Three-spin clusters in a Heisenberg magnet on a graph of six sites and six bonds

Site i has spin sᵢ and spin vector Sᵢ (ħ = 1). Enclose the lowest eigenvalue E₀ of
  (a) H = 4S₁·S₂ + 2S₂·S₃ + 2S₃·S₄ + 3S₄·S₅ + 3S₄·S₆ + 2S₅·S₆, with all spins 1/2
  (b) H = 2S₁·S₂ + 2S₂·S₃ + 4S₃·S₄ + 2S₄·S₅ + 2S₄·S₆ − S₅·S₆, with all spins 1/2
  (c) H = 4S₁·S₂ + 4S₂·S₃ + 4S₃·S₄ + 3S₄·S₅ + 3S₄·S₆ + 4S₅·S₆, with all spins 1/2
  (d) H = 5S₁·S₂ + 2S₂·S₃ + 5S₃·S₄ + 5S₄·S₅ + 5S₄·S₆ + 6S₅·S₆, with all spins 1/2

Bounds are rounded outwards (lower ones down, upper ones up). Percentages come from the rounded numbers as printed.

(a) Giving each term its own lowest eigenvalue, E₀ ≥ −12. On the doublets of three spins ½, the swaps 2Sᵢ·Sⱼ + ½ act as reflections in mirrors 60° apart. So a cluster with couplings u, v, w has the levels −(u + v + w)/4 ± R/2, with R² = u² + v² + w² − uv − uw − vw, and a quartet at (u + v + w)/4. Split H into these parts:
  4S₁·S₂ + 2S₂·S₃ has R² = 16 + 4 − 8 = 12, minimum −3/2 − √3
  S₃·S₄ + S₄·S₅ has R² = 1 + 1 − 1 = 1, minimum −1
  S₃·S₄ + S₄·S₆ has R² = 1, minimum −1
  2S₄·S₅ + 2S₄·S₆ + 2S₅·S₆ has R² = 4 + 4 + 4 − 4 − 4 − 4 = 0, minimum −3/2
The shared terms add up: 1 + 1 = 2 for S₃·S₄; 1 + 2 = 3 for S₄·S₅, S₄·S₆. So E₀ ≥ −5 − √3 ≥ −6.7321.

For an upper bound, take 4a − b, where a = (1,2)(3,4)(5,6), b = (1,4)(2,3)(5,6) are products of singlets (↑↓ − ↓↑)/√2. Between two of them, Sᵢ·Sⱼ is −3/4 or 3/4 times the overlap if their bonds link i to j in an odd or even number of steps, and otherwise 0. So
  ⟨a|H|a⟩ = (3/4)(−4 − 2 − 2) = −6
  ⟨a|b⟩ = −1/2, ⟨a|H|b⟩ = (−3/8)(−4 − 2 − 2 − 2) = 15/4
  ⟨b|H|b⟩ = (3/4)(−2 − 2) = −3
and ⟨H⟩ = [16·(−6) − 8·(15/4) − 3]/[16 − 8·(−1/2) + 1] = −43/7 ≤ −6.1428.

Hence −6.7321 ≤ E₀ ≤ −6.1428, a gap of 9.6% of the trial energy's depth below the spectrum's mean (at 0). Numerically (uncertified) E₀ ≈ −6.1458, so the lower bound has over 99% of the slack.

(b) Term by term, E₀ ≥ −37/4. Split H into these parts:
  −S₅·S₆ ≥ −1/4
  2S₁·S₂ + 2S₂·S₃ has R² = 4 + 4 − 4 = 4, minimum −2
  2S₃·S₄ + 2S₄·S₅ has R² = 4, minimum −2
  2S₃·S₄ + 2S₄·S₆ has R² = 4, minimum −2
Here 2 + 2 = 4 for S₃·S₄. So E₀ ≥ −25/4 = −6.25.

For an upper bound, take the state with
  S₃ + S₅ + S₆ (spin 3/2) and S₄ coupled to spin 1 up, with scalar product −5/4 and ⟨S₃ᶻ⟩ = ⟨S₅ᶻ⟩ = ⟨S₆ᶻ⟩ = 5/12, ⟨S₄ᶻ⟩ = −1/4
  the singlet S₁·S₂ = −3/4
In a group of sites at its largest spin p, Sᵢ acts as sᵢ/p times the group's spin, and an inner bond gives sᵢsⱼ. The moments follow from a rule: if spins p and q are coupled to total spin S with Sᶻ = S, the first has the mean z component [S(S+1) + p(p+1) − q(q+1)]/(2S + 2). A bond between separate factors of the state gives ⟨Sᵢᶻ⟩⟨Sⱼᶻ⟩. This gives ⟨H⟩ = 2·(−3/4) + 4·(−5/12) + 2·(−5/12) + 2·(−5/12) − 1/4 = −61/12 ≤ −5.0833.

Hence −6.25 ≤ E₀ ≤ −5.0833, a gap of 23% of the trial energy's depth below the spectrum's mean (at 0). Numerically E₀ ≈ −5.5383, so the lower bound has 61% of the slack.

(c) Term by term, E₀ ≥ −33/2. Split H into these parts:
  S₅·S₆ ≥ −3/4
  4S₁·S₂ + 2S₂·S₃ has R² = 16 + 4 − 8 = 12, minimum −3/2 − √3
  2S₂·S₃ + 4S₃·S₄ has R² = 4 + 16 − 8 = 12, minimum −3/2 − √3
  3S₄·S₅ + 3S₄·S₆ + 3S₅·S₆ has R² = 9 + 9 + 9 − 9 − 9 − 9 = 0, minimum −9/4
Here 1 + 3 = 4 for S₅·S₆; 2 + 2 = 4 for S₂·S₃. So E₀ ≥ −6 − 2√3 ≥ −9.4642.

For an upper bound, take 3a − b, where a = (1,2)(3,4)(5,6), b = (1,4)(2,3)(5,6). Between two of them, Sᵢ·Sⱼ is −3/4 or 3/4 times the overlap if their bonds link i to j in an odd or even number of steps, and otherwise 0. So
  ⟨a|H|a⟩ = (3/4)(−4 − 4 − 4) = −9
  ⟨a|b⟩ = −1/2, ⟨a|H|b⟩ = (−3/8)(−4 − 4 − 4 − 4) = 6
  ⟨b|H|b⟩ = (3/4)(−4 − 4) = −6
and ⟨H⟩ = [9·(−9) − 6·6 − 6]/[9 − 6·(−1/2) + 1] = −123/13 ≤ −9.4615.

Hence −9.4642 ≤ E₀ ≤ −9.4615, a gap of 0.029% of the trial energy's depth below the spectrum's mean (at 0). Numerically E₀ ≈ −9.46410, so the upper bound has all of the slack, but for rounding.

(d) Term by term, E₀ ≥ −21. Split H into these parts:
  2S₃·S₄ ≥ −3/2
  S₅·S₆ ≥ −3/4
  5S₁·S₂ + (5/4)S₂·S₃ has R² = 25 + 25/16 − 25/4 = 325/16, minimum −25/16 − 5√13/8
  (3/4)S₂·S₃ + 3S₃·S₄ has R² = 9/16 + 9 − 9/4 = 117/16, minimum −15/16 − 3√13/8
  5S₄·S₅ + 5S₄·S₆ + 5S₅·S₆ has R² = 25 + 25 + 25 − 25 − 25 − 25 = 0, minimum −15/4
Here 2 + 3 = 5 for S₃·S₄; 1 + 5 = 6 for S₅·S₆; 5/4 + 3/4 = 2 for S₂·S₃. So E₀ ≥ −17/2 − √13 ≥ −12.1056.

For an upper bound, take 5a − b, where a = (1,2)(3,4)(5,6), b = (1,4)(2,3)(5,6). So
  ⟨a|H|a⟩ = (3/4)(−5 − 5 − 6) = −12
  ⟨a|b⟩ = −1/2, ⟨a|H|b⟩ = (−3/8)(−5 − 2 − 5 − 6) = 27/4
  ⟨b|H|b⟩ = (3/4)(−2 − 6) = −6
and ⟨H⟩ = [25·(−12) − 10·(27/4) − 6]/[25 − 10·(−1/2) + 1] = −747/62 ≤ −12.0483.

Hence −12.1056 ≤ E₀ ≤ −12.0483, a gap of 0.48% of the trial energy's depth below the spectrum's mean (at 0). Numerically E₀ ≈ −12.0826, so the upper bound has 60% of the slack.